Slowest relaxation of a stirred mixture of 3 species

N particles react by
2A ⇌ 2B, k = 2 forward, 8 back
A + C ⇌ B + C, k = 3 forward, 6 back
A + C ⇌ 2C, k = 1 forward, 2 back
at rates k·nn′/N, or k·n(n − 1)/N for like reactants. Bound the master equation's least nonzero decay rate Δ, over all compositions, as N → ∞.

All bounds are rounded outwards (lower ones down, upper ones up). The percentage width comes from the printed bounds.

Write dp/dt = −Hp/N. Detailed balance holds at A:B:C = 2:1:1, so H is similar to a sum of positive terms hᵢⱼ, one for each pair of particles. Two particles: H = [[4,−16], [−4,16]] on AA,BB; H = [[4,−6,−4], [−3,6,0], [−1,0,4]] on AC,BC,CC; and H = 0 on any other pair. So a pair term has norm 20.

Upper bounds. The fractions obey a′ = −4a² − 4ac + 16b² + 6bc + 2c², b′ = 4a² + 3ac − 16b² − 6bc, c′ = ac − 2c². Near an equilibrium, linear observables are eigenfunctions up to an error of order 1/√N, so each nonzero eigenvalue x of the linearized dynamics is at least Δ. Among the species present, its matrix is minus the Jacobian. For absent species it is instead minus the rate matrix of one such particle in that background, which counts as lost when a reaction leaves two of them. For example, by composition A:B:C,
2:1:0 has [[16,−32,0], [−16,32,0], [0,0,2]]/3, x(3x − 2)(x − 16) = 0, so Δ ≤ 2/3.
2:1:1 has [[20,−38,−2], [−19,38,0], [−1,0,2]]/4, x(2x² − 30x + 19) = 0, so Δ ≤ (15 − √187)/2 ≤ 0.6627.

Lower bounds. H² sums products of pair terms that coincide (≥ 0), share one particle (T) or are disjoint (R ≥ 0). If T + tR ≥ κH for n particles and some fixed t, averaging over the n-subsets of N particles gives T + tR(n − 3)/(N − 3) ≥ κH(N − 2)/(n − 2). For large N the left side is at most H², so Δ ≥ κ/(n − 2). For n = 3, κ is the least generalized eigenvalue away from the zero mode. On the classes of connected states on which H acts:
AAA,ABB: H = [[12,−16], [−12,16]], T = [[96,−128], [−96,128]], κ = 8
AAB,BBB: H = [[4,−48], [−4,48]], T = [[128,−1536], [−128,1536]], κ = 32
AAC,ABC,ACC,BBC,BCC,CCC: H = [[12,−6,−4,−16,0,0], [−6,10,0,−12,−4,0], [−2,0,12,0,−12,−12], [−4,−3,0,28,0,0], [0,−1,−6,0,16,0], [0,0,−2,0,0,12]], T = [[96,−24,−64,−248,72,48], [−24,84,36,−240,−72,0], [−32,18,152,32,−216,−192], [−62,−60,16,456,0,0], [18,−18,−108,0,204,36], [4,0,−32,0,12,108]], 53κ⁵ − 2441κ⁴ + 39838κ³ − 267912κ² + 600180κ + 167652 = 0, κ = −0.2503
That proves nothing.
For n = 4, t = 1, κ is the least generalized eigenvalue away from the zero mode. On the classes of connected states on which H acts:
AAAA,AABB,BBBB: H = [[24,−16,0], [−24,20,−96], [0,−4,96]], T + R = [[480,−384,1536], [−576,768,−9216], [96,−384,7680]], κ² − 100κ + 1536 = 0, κ = 50 − 2√241
AAAB,ABBB: H = [[12,−48], [−12,48]], T + R = [[480,−1920], [−480,1920]], κ = 40
the 10 states connected to AAAC: κ = −0.2180
That proves nothing.

Lower bounds on Δ as n grows. Knabe's version uses only the n-particle gap ε and the pair term's norm, and the other columns are κ/(n − 2):
n | largest matrix | gap ε of H ≥ | Knabe (ε − 20)/(n − 2) | t = 0 | t = 1 | t = 100 | seconds
3 | 6 | 4.613 | none | fails (≈ −0.25) | fails (≈ −0.25) | fails (≈ −0.25) | 0.01
4 | 10 | 4.724 | none | fails (≈ −0.13) | fails (≈ −0.11) | fails (≈ −0.056) | 0.01
5 | 15 | 4.826 | none | fails (≈ −0.071) | fails (≈ −0.046) | 0.0367 | 0.02
7 | 28 | 5.067 | none | fails (≈ −0.023) | 0.0180 | 0.163 | 0.02
10 | 55 | 5.559 | none | 0.00391 | 0.0719 | 0.302 | 0.05
15 | 120 | 6.746 | none | 0.0210 | 0.135 | 0.461 | 0.1
25 | 325 | 10.46 | none | 0.0328 | 0.238 | 0.606 | 0.9

So 0.606 ≤ Δ ≤ 0.6627, a width of 8.6% of the upper bound. A worst state (uncertified) at n = 25, t = 100 has mean composition 57:28:15%, against 50:25:25% for the best equilibrium above.